Raising a lower bound a few operators at a time: 5 electrons in 4 orbitals of the radical CN[S] with its N–S bond stretched to 2.50 Å

The radical CH₄NS (SMILES CN[S]), with its N–S bond stretched from 1.63 to 2.50 Å. Its heavy atoms lie in the xy plane. We keep 5 electrons in 4 localized ROHF/6-31G orbitals of the doublet, and freeze the other 28. Filled in the mean field: 1 = p(S), 2 = σ(N–S). Half filled: 3 = pz(S). Empty: 4 = σ*(N–S).

Let a_p and b_p remove an up and a down electron from orbital p, and E_pq = a_p†a_q + b_p†b_q. Then H = Σ h_pq E_pq + ½ Σ (pq|rs) (E_pq E_rs − δ_qr E_ps) is defined by these rounded integrals, with h_pq = h_qp and (pq|rs) = (qp|rs) = (rs|pq). Any others are set to zero. That can drop small repulsion integrals. With that and the rounding, this H is only a model of the active space. Energies are in millihartree.
h11 = −1886, h22 = −1777, h33 = −1895, h44 = −1613, h12 = 3, h24 = 208
(11|11) = 474, (11|22) = 309, (11|33) = 424, (11|44) = 330, (22|22) = 429, (22|33) = 313, (22|44) = 430, (33|33) = 481, (33|44) = 335, (44|44) = 457
(12|12) = 12, (13|13) = 26, (14|14) = 15, (23|23) = 12, (24|24) = 161, (34|34) = 16
(11|24) = −97, (22|24) = 64, (33|24) = −96, (44|24) = 64
(12|14) = −13, (23|34) = −13

E₀ is the lowest energy of this finite-basis H for 5 electrons with total spin 1/2. ⟨H⟩ is linear in the moments γ_pq = ⟨E_pq⟩ and Γ(pq|rs) = ⟨E_pq E_rs⟩ − δ_qr γ_ps, the spin-free one- and two-electron reduced density matrices (RDMs). As H is real, we can take the state to be real, with γ_pq = γ_qp and Γ(pq|rs) = Γ(rs|pq) = Γ(qp|sr). Minimizing ⟨H⟩ over all values of the moments that meet a chosen set of necessary conditions is a semidefinite program, and gives a lower bound (the variational 2-RDM method, or bootstrap).

Our operators are the excitations E_pq, the triplet excitations M_pq = √6 b_p†a_q, the singlet pairs S_pq = b_q a_p + b_p a_q, the triplet pairs T_pq = √6 a_q a_p, the hole pairs S† and T†, and c_p = √2 a_p and c†. The square roots only clear fractions. Averaging a state over all directions of its spin leaves γ and Γ unchanged, so we always do so, for trial states too. Then γ and Γ determine the averages of our operators' products. Normal ordering gives
⟨E_pq†E_rs⟩ = δ_pr γ_qs + Γ(qp|rs)
⟨M_pq†M_rs⟩ = 3δ_pr γ_qs − Γ(qp|rs) − 2Γ(qs|rp)
⟨S_pq†S_rs⟩ = Γ(pr|qs) + Γ(ps|qr)
⟨T_pq†T_rs⟩ = Γ(pr|qs) − Γ(ps|qr)
For holes, add 2δ_pq w_rs + 2δ_rs w_pq − δ_ps w_rq − δ_rq w_ps to each Γ(pq|rs), where w = δ − γ.

The N-representability conditions that we impose are:
- Sum rules, two for the number of electrons and one for the total spin: R = Σ γ_pp − 5, R_pq = Σ_r Γ(pq|rr) − 4γ_pq and V = Σ Γ(pq|qp) + 4 are zero.
- Box bounds: 0 ≤ γ_pp ≤ 2, 0 ≤ Γ(pp|qq) ≤ 4, and any other γ is within ±1 and Γ within ±2.
- ⟨A†A⟩ ≥ 0 for each single operator A above.
- The square O†O has ⟨O†O⟩ ≥ 0 for every real combination O of the operators in a chosen basis, so that their moment matrix ⟨A†B⟩ is positive semidefinite. It has a block for each type of operator, and the constant 1 counts as type E. Complete blocks give the P (S, T), Q (S†, T†) and G (E, M) conditions.

This H is small enough to diagonalize, so we do that first. To make a trial state, we take the main kets of the exact lowest state, and optimize and round their amplitudes. This trial state, which we don't normalize, gives an upper bound. In its kets, pq creates the singlet pair a_p†b_q† + a_q†b_p†, pp creates a_p†b_p†, and a lone p creates a_p†.
ψ = 20|11 22 3⟩ − 6|11 44 3⟩ + 2|11 23 4⟩ + |11 24 3⟩
Its energy is U ≈ −5722.167, and its correlation energy, counted from its first ket, is 52. The orbitals hold 2.00, 1.82, 1.00 and 0.18 electrons. By the gap we mean U minus the lower bound, and by a gain or loss a rise or fall of the lower bound. We also solve with complete blocks beforehand, and use that bound and E₀ to judge our progress and decide when to stop.

We start with these operators in the basis:
Complete blocks: S, S†
The bound is then −5732.60.

At each step we look for single operators or small groups that would rule out the current minimizer, and shortlist them, mainly by cheap estimates that use ψ. We try each candidate by solving again, and keep the one that raises the bound most per operator. Those that we show or work through are picked afterwards: the winner, and a sample that favours large gains and violations. Choices are made before rounding, and ties or very near ties are broken arbitrarily. Gains, losses and computed bounds follow from the rounded gaps, so a very small gain or loss shows as zero. Moments, matrix entries, weights and other diagnostics are each rounded from unrounded values, so they can disagree in the last digits, or show as zero when small. Numbers are computed in floating point unless they are called proved. Proved bounds are rounded outwards, and the windows between them come from the printed numbers, as do percentages. By the minimizer we mean the optimal moments, taken near their analytic centre if they aren't unique.

The dual solution is a certificate: it writes ⟨H⟩ as the bound plus nonnegative terms, such as weighted squares. A term's slack is its value in ψ, so the slacks add up to the gap and show where the bound, or ψ, falls short. In a tight certificate, an operator's square can therefore have a large weight only if the operator nearly annihilates ψ. A certificate's split into squares isn't unique, so squares that we quote in different places can come from different splits. In tables, O combines the new operators, and perhaps some already in the basis, so that its square has a negative average at the minimizer.

Step 1. The gap is 10.43. We try 22 candidates, and show 9.
Slack in each block or other part of the certificate, leaving out any that rounds to zero: box bounds 3.7, single operators 2.4, S 1.2, S† 3.1.
Terms with most slack, taking at most one from each block: 2.0(2 − Γ(23|34)) has 3.6; the square of S23† − 0.48 S34† with weight 19 has 2.8.
add | O | ⟨O†O⟩ | in ψ | gain
E12, E14 | E12 + E14 | −3.1 | 0 | 3.20
E23, E43 | E23 − 0.8 E43 | −2.3 | 0.41 | 2.95
E24, E33, E42 | E24 + 0.8 E33 + 0.6 E42 | −3.1 | 0.80 | 3.19
E32, E34 | E34 − 0.8 E32 | −2.6 | 0.41 | 3.91
M12, M14 | M12 + M14 | −2.8 | 0 | 2.77
M32, M34 | M34 − 0.5 M32 | −0.58 | 1.1 | 1.33
T23, T34 | T34 − 0.7 T23 | −3.2 | 1.3 | 2.41
T12†, T14† | T12† − T14† | −5.9 | 0 | 2.96
T23†, T34† | T23† − 0.7 T34† | −4.0 | 1.3 | 3.41
We keep E32 and E34. To see why E34 and E32 go together, note that E34|11 23 4⟩ = E32|11 22 3⟩ and E34|11 24 3⟩ = E32|11 22 3⟩. In ψ, |11 23 4⟩, |11 24 3⟩ and |11 22 3⟩ have amplitudes 2, 1 and 20, so they cancel in E34 − 0.15 E32. Its square averages to 0.070 in ψ, against 0.10 for E34 alone. The new certificate has E32 in the square of E34 − 0.11 E32, with weight 10.

If a square averages to −v at the minimizer, forcing it up to zero should raise the bound by about kv²/2, where k is its stiffness. A new operator often gains more than that, since it allows other squares too. One extra solve gives the stiffness of every square: 1/k = gᵀ(∇²Φ)⁻¹g, where g is the gradient of that average with respect to the independent moments, and Φ = −μ Σ log det is the interior-point solver's barrier, summed over the blocks and scalar inequalities, at the central path's point with μ = gap/200. These estimates can be a poor guide, so we leave them out at steps where box bounds account for much of the gap, and out of a step's table, or its set of worked examples, if that has an estimate far above the gap.

Step 2. The gap is 6.52. We try 22 candidates, and show 8.
Slack by part: single operators 1.5, E 0.7, S 1.3, S† 3.0.
Terms with most slack: the square of S23† − 0.47 S34† with weight 19 has 2.7; the square of S34 − 0.33 S23 with weight 9.1 has 0.8; the square of E34 − 0.11 E32 with weight 10 has 0.7.
The minimizer has Γ(12|41) = 0.29 (0.00 in ψ; coefficient −26 in ⟨H⟩, counting every term with this moment). For A = M24, B = M11, C = M42 and D = M33,
⟨A†A⟩ = 3γ44 − 2Γ(22|44) − Γ(24|42) = 0.59
⟨A†B⟩ = −Γ(11|24) − 2Γ(12|41) = −0.32, ⟨B†B⟩ = 3γ11 − 3Γ(11|11) = 0.44
⟨A†C⟩ = −3Γ(24|24) = 1.78, ⟨B†C⟩ = −Γ(11|24) − 2Γ(12|41) = −0.32, ⟨C†C⟩ = 3γ22 − 2Γ(22|44) − Γ(24|42) = 5.41
⟨A†D⟩ = −2Γ(23|34) − Γ(24|33) = −0.46, ⟨B†D⟩ = −Γ(11|33) − 2Γ(13|31) = 0.00, ⟨C†D⟩ = −2Γ(23|34) − Γ(24|33) = −0.46, ⟨D†D⟩ = 3γ33 − 3Γ(33|33) = 2.56
So O = A + 0.4B − 0.3C + 0.1D has ⟨O†O⟩ = −0.14, against 0.010 in ψ.
Adding M11, M24, M33 and M42 would give the enlarged matrix the lowest eigenvalue −0.11, whose eigenvector's square has stiffness 280, which suggests a gain of 1.7. They gain 2.75.
Other candidates:
add | lowest eigenvector of the enlarged matrix | eigenvalue −v | eigenvector's square in ψ | k | kv²/2 | gain
E11, E24, E33 | 0.7 E24 − 0.6 E33 + 0.4 E11 | −0.15 | 0.11 | 14 | 0.16 | 0.28
E11, E24, E33, E42 | 0.7 E24 − 0.5 E33 + 0.3 E11 + 0.3 E42 | −0.37 | 0.035 | 9.2 | 0.63 | 1.18
M11, M24, M42 | 0.9 M24 + 0.4 M11 − 0.3 M42 | −0.080 | 0.023 | 150 | 0.48 | 0.89
M11, M24, M44 | 0.9 M44 − 0.3 M11 − 0.2 M24 | −0.043 | 0.052 | 180 | 0.17 | 0.44
M11, M44 | M44 − 0.2 M11 | −0.028 | 0.038 | 350 | 0.14 | 0.32
T12†, T14† | 0.7 T12† + 0.7 T14† | −0.30 | 0 | 10 | 0.45 | 0.75
T23†, T34† | T23† + 0.07 T34† | −0.011 | 0.29 | 21 | <0.01 | 0.01
We keep M11, M24, M33 and M42. Note that M24|11 44 3⟩ = −M42|11 22 3⟩. These kets have amplitudes −6 and 20 in ψ, so they cancel in M24 − 0.3 M42. Its square averages to 0.030 in ψ, against 0.52 for M24 alone. The new certificate has M42 in the square of M24 − 0.3 M42 + 0.16 M33 + 0.16 M11, with weight 35, and its cross terms with M42 supply 63 of the coefficient 161 of Γ(24|24) in ⟨H⟩.

Step 3. The gap is 3.77. We try 21 candidates, and show 10.
Terms with most slack: the square of M24 − 0.3 M42 + 0.16 M33 + 0.16 M11 with weight 35 has 1.0; the square of S34 − 0.37 S23 + … with weight 6.4 has 0.6; the square of T24† with weight 22 has 0.6.
(a) The minimizer has Γ(12|44) = −0.05 (0.00 in ψ; coefficient 0 in ⟨H⟩) and Γ(11|44) = 0.43 (0.35 in ψ). For A = M14, B = M24 and C = M42,
⟨A†A⟩ = 3γ44 − 2Γ(11|44) − Γ(14|41) = 0.03
⟨A†B⟩ = −2Γ(12|44) − Γ(14|42) = 0.11, ⟨B†B⟩ = 3γ44 − 2Γ(22|44) − Γ(24|42) = 0.62
⟨A†C⟩ = −3Γ(14|24) = −0.08, ⟨B†C⟩ = −3Γ(24|24) = 1.70, ⟨C†C⟩ = 3γ22 − 2Γ(22|44) − Γ(24|42) = 5.33
So O = A − 0.8B + 0.3C has ⟨O†O⟩ = −0.13, against 0.039 in ψ.
Adding M14 would give eigenvalue −0.11 and stiffness 0.042, so we expect less than 0.01. It gains 0.00. The new minimizer satisfies this square mainly by moving Γ(12|44) from −0.05 to 0.08.
(b) The minimizer has Γ(23|34) = 0.35 (0.18 in ψ; coefficient −26 in ⟨H⟩) and Γ(24|24) = −0.566 (−0.543 in ψ; coefficient 161 in ⟨H⟩). For A = M24, B = M44, C = M42 and D = M33,
⟨A†A⟩ = 3γ44 − 2Γ(22|44) − Γ(24|42) = 0.6205
⟨A†B⟩ = −3Γ(24|44) = 0.0290, ⟨B†B⟩ = 3γ44 − 3Γ(44|44) = 0.053
⟨A†C⟩ = −3Γ(24|24) = 1.698, ⟨B†C⟩ = 3γ24 − 3Γ(24|44) = 0.002, ⟨C†C⟩ = 3γ22 − 2Γ(22|44) − Γ(24|42) = 5.332
⟨A†D⟩ = −2Γ(23|34) − Γ(24|33) = −0.696, ⟨B†D⟩ = −Γ(33|44) − 2Γ(34|43) = −0.031, ⟨C†D⟩ = −2Γ(23|34) − Γ(24|33) = −0.696, ⟨D†D⟩ = 3γ33 − 3Γ(33|33) = 2.97
So O = A − 0.4B − 0.3C + 0.16D has ⟨O†O⟩ = −0.0086, against 0.037 in ψ.
Adding M44 would give eigenvalue −0.010 and stiffness 1100, so we expect 0.06. It gains 0.29.
Gains from other candidates: E11, E14 and E33 → 0.00; E14 and E44 → 0.01; E31 → 0.00; M12 → 0.00; M14 and M44 → 0.45; M21 → 0.00; T13† and T23† → 0.00; T14† and T24† → 0.00.
We keep M44, which flips the spin in σ*(N–S).

Step 4. The gap is 3.48. We try 16 candidates, and show 8.
Slack by part: single operators 0.31, E 0.15, M 1.32, S 0.62, S† 1.08.
(a) The minimizer has Γ(14|44) = 0.050 (0.00 in ψ; coefficient 0 in ⟨H⟩), Γ(11|44) = 0.45 (0.35 in ψ), γ44 = 0.228, Γ(14|41) = −0.22 and Γ(44|44) = 0.20. For O = M14 + 0.8 M44,
⟨O†O⟩ = [3γ44 − 2Γ(11|44) − Γ(14|41)] + 0.64[3γ44 − 3Γ(44|44)] − 4.8Γ(14|44) = 0.004 + 0.054 − 0.240 = −0.182, against 0.026 in ψ.
Adding M14 would give eigenvalue −0.19 and stiffness 0.061, so we expect less than 0.01. It gains 0.16.
(b) The minimizer has Γ(33|44) = 0.225 (0.18 in ψ), γ22 = 1.791, γ33 = 1, Γ(22|22) = 1.765, Γ(22|33) = 1.813, Γ(22|44) = 0.038, Γ(33|33) = 0.000 and Γ(44|44) = 0.200. For O = E33 − 0.5 E22 − 0.5 E44,
⟨O†O⟩ = [γ33 + Γ(33|33)] + 0.25[γ22 + Γ(22|22)] + 0.25[γ44 + Γ(44|44)] − Γ(22|33) − Γ(33|44) + 0.5Γ(22|44) = 1.000 + 0.889 + 0.107 − 1.813 − 0.225 + 0.019 = −0.023, against 0 in ψ.
Adding E22, E33 and E44 would give eigenvalue −0.016 and stiffness 160, so we expect 0.02. They gain 0.10, though none of them helps alone.
(c) The minimizer has Γ(11|12) = −0.07 (0.00 in ψ; coefficient 0 in ⟨H⟩) and γ11 = 1.981 (2.000 in ψ). For A = M11 and B = M21,
⟨A†A⟩ = 3γ11 − 3Γ(11|11) = 0.046
⟨A†B⟩ = −3Γ(11|12) = 0.206, ⟨B†B⟩ = 3γ11 − 2Γ(11|22) − Γ(12|21) = 0.62
So O = A − 0.3B has ⟨O†O⟩ = −0.022, against 0.048 in ψ.
Adding M21 would give eigenvalue −0.030 and stiffness 1.1, so we expect less than 0.01. It gains 0.03.
Gains from other candidates: E11, E14 and E33 → 0.00; M12 → 0.00; M12 and M22 → 0.30; T12† and T24† → 0.00; T14† and T24† → 0.00.
We keep M14, which moves an electron from σ*(N–S) to p(S) and flips its spin. Since M14 puts an electron into the nearly full p(S), it nearly annihilates ψ, and its square averages to about 0 there. The new certificate has M14 in the square of M14 + 0.68 M44 + 0.12 M11 − 0.03 M42, with weight 2.0.

Step 5. The gap is 3.32. We try 17 candidates, and show 8.
(a) The minimizer has Γ(11|44) = 0.427 (0.35 in ψ), Γ(14|22) = 0.063 (0.00 in ψ; coefficient 0 in ⟨H⟩), Γ(12|24) = 0.031 (0.000 in ψ; coefficient 0 in ⟨H⟩), γ22 = 1.792, γ44 = 0.229, Γ(14|41) = −0.22 and Γ(22|22) = 1.766. For O = M14 + 0.9 M22,
⟨O†O⟩ = [3γ44 − 2Γ(11|44) − Γ(14|41)] + 0.81[3γ22 − 3Γ(22|22)] − 1.8[2Γ(12|24) + Γ(14|22)] = 0.053 + 0.063 − 0.225 = −0.109, against 0.033 in ψ.
Adding M22 would give eigenvalue −0.084 and stiffness 1.0, so we expect less than 0.01. It gains 0.13.
(b) The minimizer has Γ(12|33) = −0.15 (0.00 in ψ; coefficient 0 in ⟨H⟩) and Γ(13|32) = 0.10 (0.00 in ψ; coefficient 0 in ⟨H⟩). For A = T13† and B = T23†,
⟨A†A⟩ = 6 − 3γ11 − 3γ33 + Γ(11|33) − Γ(13|31) = 0
⟨A†B⟩ = −3γ12 + Γ(12|33) − Γ(13|32) = −0.087, ⟨B†B⟩ = 6 − 3γ22 − 3γ33 + Γ(22|33) − Γ(23|32) = 0.27
So O = A + 0.3B has ⟨O†O⟩ = −0.028, against 0.023 in ψ.
Adding T13† and T23† would give eigenvalue −0.026 and stiffness 15, so we expect 0.01. They gain 0.02.
(c) The minimizer has γ12 = −0.06 (0.00 in ψ; coefficient 6 in ⟨H⟩) and γ44 = 0.23 (0.18 in ψ). For A = T14† and B = T24†,
⟨A†A⟩ = 6 − 3γ11 − 3γ44 + Γ(11|44) − Γ(14|41) = 0.03
⟨A†B⟩ = −3γ12 + Γ(12|44) − Γ(14|42) = 0.27, ⟨B†B⟩ = 6 − 3γ22 − 3γ44 + Γ(22|44) − Γ(24|42) = 0
So O = A − B has ⟨O†O⟩ = −0.51, against 0.027 in ψ.
Adding T14† and T24† would give eigenvalue −0.26 and stiffness 2.6, so we expect 0.09. They gain 0.09.
Gains from other candidates: E12, E22 and E33 → 0.07; E14 and E33 → 0.00; M12 → 0.06; M12 and M22 → 0.19; T12†, T14† and T24† → 0.10.
We keep M22, which flips the spin in σ(N–S). The new certificate has M22 in the square of M24 − 0.3 M42 − 0.22 M44 + 0.11 M22 + …, with weight 43.

Step 6. The gap is 3.19. We try 17 candidates, and show 8.
(a) The minimizer has γ12 = −0.05 (0.00 in ψ; coefficient 6 in ⟨H⟩) and γ44 = 0.22 (0.18 in ψ). For A = T14† and B = T24†,
⟨A†A⟩ = 6 − 3γ11 − 3γ44 + Γ(11|44) − Γ(14|41) = 0.02
⟨A†B⟩ = −3γ12 + Γ(12|44) − Γ(14|42) = 0.18, ⟨B†B⟩ = 6 − 3γ22 − 3γ44 + Γ(22|44) − Γ(24|42) = 0
So O = A − B has ⟨O†O⟩ = −0.34, against 0.027 in ψ.
Adding T14† and T24† would give eigenvalue −0.18 and stiffness 4.0, so we expect 0.06. They gain 0.07.
(b) The minimizer has Γ(11|44) = 0.42 (0.35 in ψ) and Γ(14|44) = 0.015 (0.000 in ψ; coefficient 0 in ⟨H⟩). For A = M14, B = M44 and C = M41,
⟨A†A⟩ = 3γ44 − 2Γ(11|44) − Γ(14|41) = 0.038
⟨A†B⟩ = −3Γ(14|44) = −0.045, ⟨B†B⟩ = 3γ44 − 3Γ(44|44) = 0.078
⟨A†C⟩ = −3Γ(14|14) = 0.25, ⟨B†C⟩ = 3γ14 − 3Γ(14|44) = 0.22, ⟨C†C⟩ = 3γ11 − 2Γ(11|44) − Γ(14|41) = 5.32
So O = A + 0.7B − 0.1C has ⟨O†O⟩ = −0.014, against 0.075 in ψ.
Adding M41 would give eigenvalue −0.022 and stiffness 140, so we expect 0.03. It gains 0.06.
(c) The minimizer has Γ(12|22) = −0.034 (0.000 in ψ; coefficient 0 in ⟨H⟩), γ22 = 1.793 (1.824 in ψ), Γ(11|22) = 3.570, Γ(12|21) = −1.79 and Γ(22|22) = 1.775. For O = M12 − 0.9 M22,
⟨O†O⟩ = [3γ22 − 2Γ(11|22) − Γ(12|21)] + 0.81[3γ22 − 3Γ(22|22)] + 5.4Γ(12|22) = 0.029 + 0.044 − 0.184 = −0.111, against 0.033 in ψ.
Adding M12 would give eigenvalue −0.10 and stiffness 8.6, so we expect 0.04. It gains 0.06.
Gains from other candidates: E12 and E14 → 0.00; E12, E14 and E33 → 0.01; E12, E22 and E33 → 0.04; E12 and E33 → 0.01; E31 → 0.01.
We keep M41, which moves an electron from p(S) to σ*(N–S) and flips its spin.

Step 7. The gap is 3.13. We try 15 candidates, and show 4.
Gains from some candidates: E12 and E33 → 0.01; M12 → 0.05; T13† and T34† → 0.04; T14† and T24† → 0.05.
A larger group can help where its members can't. So when progress is slow, we may also add many of a block's operators at once, and repeatedly drop those that the certificate needs least. Of the groups along the way that are small enough for one step (never over 14) and keep over 15% of the gain that the pruning starts with, we take the one that gains most per operator. Blocks that are hardly violated or lack fewer than four operators are left out. A dash means that the operators added gain too little to be worth pruning, or that pruning left no such group.
block | lowest eigenvalue if complete | missing operators | gain from all | group left by pruning | its gain | per operator
E | −0.067 | 15 | 0.62 | 1, E22, E24, E42, E44 | 0.57 | 0.11
M | −0.091 | 8 | 0.06 | – | – | –
T† | −0.14 | 6 | 0.14 | T13†, T14†, T24†, T34† | 0.11 | 0.028
We keep the constant, E22, E24, E42 and E44.

With 15 operators added, the bound is −5724.724 and the gap is 2.557. We stop here, because little is left to gain in this way.

To judge what completing one block would gain, we can add up kv²/2 over the negative eigenvectors that it would have at the last minimizer:
block | lowest eigenvalue | Σ kv²/2 | gain
E | −0.029 | 0.015 | 0.043
M | −0.053 | 0.011 | 0.028
T | 0.034 | 0 | 0.000
T† | −0.072 | 0.014 | 0.035
Completing every block, which gives all of P, Q and G, would leave a gap of 2.460. Adding the T1 and T2 conditions as well, ⟨O†O + OO†⟩ ≥ 0 for every cubic O, would leave 0.370.

A cheaper search takes the candidate with the highest score per operator at each step, without trying the others. Let −v be the lowest eigenvalue that the candidate's block would have at the minimizer, and s the average in ψ of that eigenvector's square. To offset the factors √6, we divide the violations in blocks M, T and T† by 3 before comparing them. From the same start, each score picks up to 15 operators, and stops sooner if it finds no candidate that fits. These are its picks, and the gap after each:
By the violation v: E32 and E34 → 6.52; E11, E24, E33 and E42 → 5.34; M12 and M22 → 5.28; E14 → 5.26; M24, M33 and M42 → 4.55; E12 → 3.84; M14 → 3.72; M11 → 3.44.
By the relative violation v/(v + s): E12 and E14 → 7.23; E33 → 7.23; the constant → 7.23; E11 → 7.23; E44 → 7.23; E24 → 7.23; E42 → 7.05; E41 → 7.02; E32 and E34 → 5.28; M11 and M12 → 5.28; M14 → 5.28; M22 → 5.19.
By their product v²/(v + s): E12 and E14 → 7.23; E32 and E34 → 5.35; M12 and M22 → 5.25; E22, E33 and E44 → 5.24; M24, M33 and M42 → 3.82; E11 → 3.69; M14 → 3.63; M11 → 3.34.
The search above, which also added many operators at once and pruned them, left 2.557 after 15 operators.

For a proof in whole numbers, we take the conditions that we chose, and leave out operators or split blocks wherever that loses little. We then search for whole numbers near their sum-of-squares certificate for 40⟨H⟩, by lattice reduction and simulated annealing, having found nothing good enough for 10⟨H⟩ or 20⟨H⟩. Each Gram matrix Z below is given by its lower triangle. It is positive semidefinite, since in Gaussian elimination every pivot is positive, and so Σ Z_AB ⟨A†B⟩ ≥ 0.

1: 7053
E22: −3557 1794
E44: −3444 1737 1683
E24: −1973 996 960 599
E42: −598 302 291 184 57
Pivots: 7053, 0.12, 1.2, 24, 0.30

E34: 129
E32: −42 14
Pivots: 129, 0.33

M24: 2109
M42: −646 198
M44: −379 116 108
M14: 0 0 47 82
M11: 300 −92 −69 −25 60
M33: 297 −91 −53 0 42 42
M41: 0 0 −5 −8 3 0 1
Pivots: 2109, 0.13, 40, 27, 10, 0.15, 0.17

S24: 2493
S44: 1434 863
S22: 453 272 86
S33: 217 126 40 26
S14: 120 72 22 9 9
S11: 61 38 12 6 3 2
Pivots: 2493, 38, 0.26, 6.9, 1.0, 0.23

S24†: 5322
S11†: −321 1074
S33†: −477 254 1006
S22†: 1962 108 80 845
S12†: 0 0 0 0 204
S14†: −120 −36 −9 −22 −104 122
S44†: 610 100 34 277 0 −9 95
Pivots: 5322, 1055, 915, 26, 204, 20, 0.12

S23†: 190
S34†: −66 23
Pivots: 190, 0.07

Single squares, with |O|² = O†O: 1531|S13†|² + 599|T13†|²
Sum rules: −38185 R + 7370 R11 + 4786 R22 − 7136 R24 + 7544 R33 + 5727 R44 + 138 V
Subtract the averages of all these from 40⟨H⟩. For example, these coefficients of 40⟨H⟩ split as follows:
Γ(12|21): 480 = 204 (S†) + 276 (sum rules)
Γ(13|31): 1040 = −168 (M) + 932 (single squares) + 276 (sum rules)
Γ(14|41): 600 = 193 (M) + 9 (S) + 122 (S†) + 276 (sum rules)
Γ(23|32): 480 = 14 (E) + 190 (S†) + 276 (sum rules)
Γ(23|34): −1040 = −84 (E) − 824 (M) − 132 (S†)
Γ(24|24): 6440 = 368 (E) + 3876 (M) + 1088 (S) + 1108 (S†)
Γ(24|42): 6440 = 656 (E) − 2307 (M) + 2493 (S) + 5322 (S†) + 276 (sum rules)
Γ(34|43): 640 = 129 (E) + 212 (M) + 23 (S†) + 276 (sum rules)
The remainder is −228988 − 8γ11 + 12Γ(22|44), which by the box bounds is at least −229004.
So E₀ ≥ −229004/40. The computed bound was −5724.724, so this shorter proof gives up 0.376.

With the trial state, we have proved −5725.100 ≤ E₀ ≤ −5722.167, a window of 2.933, or 5.6% of ψ's correlation energy. Our earlier diagonalization gave E₀ ≈ −5722.484, so the lower bound is off by 2.616 and the upper by 0.317.